The order of the low levels of two electrons on charges 3/2, 1 and 1 (equilateral triangle, R = 2.5 bohr)

Two electrons move in the continuum around fixed point charges: X(1), X(2) and X(3) form an equilateral triangle of side R, where R = 2.5. In atomic units Ĥ = h₁ + h₂ + 1/r₁₂, with h = −∇²/2 − (3/2)/r_X(1) − 1/r_X(2) − 1/r_X(3). Energies omit the Coulomb energy among the centres, 1/2.5 + 2·(3/2)/2.5 = 1.6. The point group is C2v, with X(1) at (0, 0, 1.24), X(2) at (0, 1.25, −0.93) and X(3) at (0, −1.25, −0.93). Levels are numbered 1¹A₁, 2¹A₁, … in each sector. How much of their order can be proved?

Bounds are rounded outwards (lower ones down, upper ones up). Gaps come from the printed numbers.

The states of h below −0.293 are counted by the eigenvalues above 1 of its Birman–Schwinger kernel. Expanding that in 1518 Sturmians, with a bound on the rest, shows that eigenvalue number 30 is at most 0.966, so there are only 29: 12×a₁ + 7×b₂ + 7×b₁ + 3×a₂. Gaussian orbitals |i⟩ approximate those, and 5×a₁ + 3×b₂ + 2×b₁ + a₂ more allow for correlation. Bounds on their residuals prove h ≥ Σ eᵢ|i⟩⟨i| − 0.293(1 − P), where P projects on all 40. These are the main ones used below, with their radius about the centre of charge, their mean inverse distance from each kind of centre (which shows where they sit) and their e:

orbital | √⟨r²⟩ | ⟨1/r_X(1)⟩ | ⟨1/r_X(2)⟩ | e
1a₁ | 1.53 | 1.34 | 0.48 | −1.9791
2a₁ | 1.90 | 0.68 | 0.72 | −1.4780
1b₂ | 2.12 | 0.42 | 0.76 | −1.2781
1b₁ | 2.50 | 0.47 | 0.41 | −0.9687
3a₁ | 3.5 | 0.43 | 0.32 | −0.7953
2b₂ | 3.0 | 0.46 | 0.40 | −0.7516
4a₁ | 3.2 | 0.40 | 0.40 | −0.7252

Without repulsion a configuration has its bare energy, the sum of its e. A state with an electron outside P is only known to lie above −1.9791 − 0.293 = −2.2721, a ceiling on every bound from these orbitals. Bazley's projection restores part of the repulsion: by Cauchy–Schwarz, 1/r₁₂ is at least the operator that is (Q r₁₂ Q)⁻¹ on a set Q of configurations and 0 elsewhere, so that replacement lowers every level. Here Q holds all 1600 products, and the true Ĥ in the same space gives upper bounds (31 s). Each gap is relative to the level's distance below the one-electron ion at −1.979.

level | leading configuration (uncertified) | its bare energy | lower | upper | gap
1¹A₁ | (1a₁)² 80% | −1.9791 − 1.9791 = −3.9582 | −3.309 | −3.285 | 1.8%
1³A₁ | 1a₁ 2a₁ 98% | −1.9791 − 1.4780 = −3.4571 | −3.060 | −3.054 | 0.56%
1³B₂ | 1a₁ 1b₂ 98% | −1.9791 − 1.2781 = −3.2572 | −2.872 | −2.865 | 0.79%
2¹A₁ | 1a₁ 2a₁ 75% | −1.9791 − 1.4780 = −3.4571 | −2.846 | −2.802 | 5.3%
1¹B₂ | 1a₁ 1b₂ 92% | −1.9791 − 1.2781 = −3.2572 | −2.821 | −2.811 | 1.2%
1³B₁ | 1a₁ 1b₁ 93% | −1.9791 − 0.9687 = −2.9478 | −2.573 | −2.567 | 1.0%
1¹B₁ | 1a₁ 1b₁ 85% | −1.9791 − 0.9687 = −2.9478 | −2.535 | −2.525 | 1.8%
3¹A₁ | (2a₁)² 73% | −1.4780 − 1.4780 = −2.9560 | −2.494 | −2.480 | 2.8%
2³A₁ | 1a₁ 3a₁ 86% | −1.9791 − 0.7953 = −2.7744 | −2.464 | −2.458 | 1.3%
4¹A₁ | 1a₁ 3a₁ 67% | −1.9791 − 0.7953 = −2.7744 | −2.437 | −2.427 | 2.2%
3³A₁ | 1a₁ 4a₁ 81% | −1.9791 − 0.7252 = −2.7043 | −2.410 | −2.404 | 1.4%
2³B₂ | 2a₁ 1b₂ 57% | −1.4780 − 1.2781 = −2.7561 | −2.398 | −2.391 | 1.7%
2¹B₂ | 1a₁ 2b₂ 66% | −1.9791 − 0.7516 = −2.7307 | −2.378 | −2.369 | 2.3%
5¹A₁ | 1a₁ 4a₁ 48% | −1.9791 − 0.7252 = −2.7043 | −2.378 | −2.360 | 4.7%
3³B₂ | 1a₁ 2b₂ 48% | −1.9791 − 0.7516 = −2.7307 | −2.370 | −2.362 | 2.1%

The same calculation puts every other level at −2.330 or above, so exactly 8·1 + 7·3 = 29 states lie lower, counting each level's spin and spatial degeneracy. The proved order is 1¹A₁ < 1³A₁ < 1³B₂ < {2¹A₁, 1¹B₂} < 1³B₁ < 1¹B₁ < 3¹A₁ < 2³A₁ < 4¹A₁ < 3³A₁ < 2³B₂ < {2¹B₂, 5¹A₁, 3³B₂}, with overlapping enclosures in braces. Repulsion puts 1³B₂ below 2¹A₁, although 1a₁ 1b₂ starts 0.1999 above 1a₁ 2a₁.

Separate Temple–Lehmann bounds with correlated Gaussians narrow 1¹A₁ to [−3.2886269, −3.2886112], 1³A₁ to [−3.0547815, −3.0547708], 1³B₂ to [−2.8661893, −2.8661685] and 2¹A₁ to [−2.80936, −2.80920]. That sharpens the order to 1¹A₁ < 1³A₁ < 1³B₂ < 1¹B₂ < 2¹A₁ < 1³B₁ < 1¹B₁ < 3¹A₁ < 2³A₁ < 4¹A₁ < 3³A₁ < 2³B₂ < {2¹B₂, 5¹A₁, 3³B₂}.

Where one configuration makes up at least half of both a triplet and a singlet of the same symmetry, the best of these enclosures test Hund's rule. The means are those of the pure configuration in each spin:

configuration | levels | ⟨r₁₂⟩ | ⟨1/r₁₂⟩ | singlet − triplet | lower level
1a₁ 2a₁ | 1³A₁, 2¹A₁ | 2.70, 2.10 | 0.417, 0.679 | [0.2454108, 0.2455815] | triplet
1a₁ 1b₂ | 1³B₂, 1¹B₂ | 2.77, 2.46 | 0.407, 0.509 | [0.0451685, 0.0551893] | triplet
1a₁ 1b₁ | 1³B₁, 1¹B₁ | 2.82, 2.55 | 0.413, 0.502 | [0.032, 0.048] | triplet
1a₁ 3a₁ | 2³A₁, 4¹A₁ | 3.35, 3.25 | 0.353, 0.428 | [0.021, 0.037] | triplet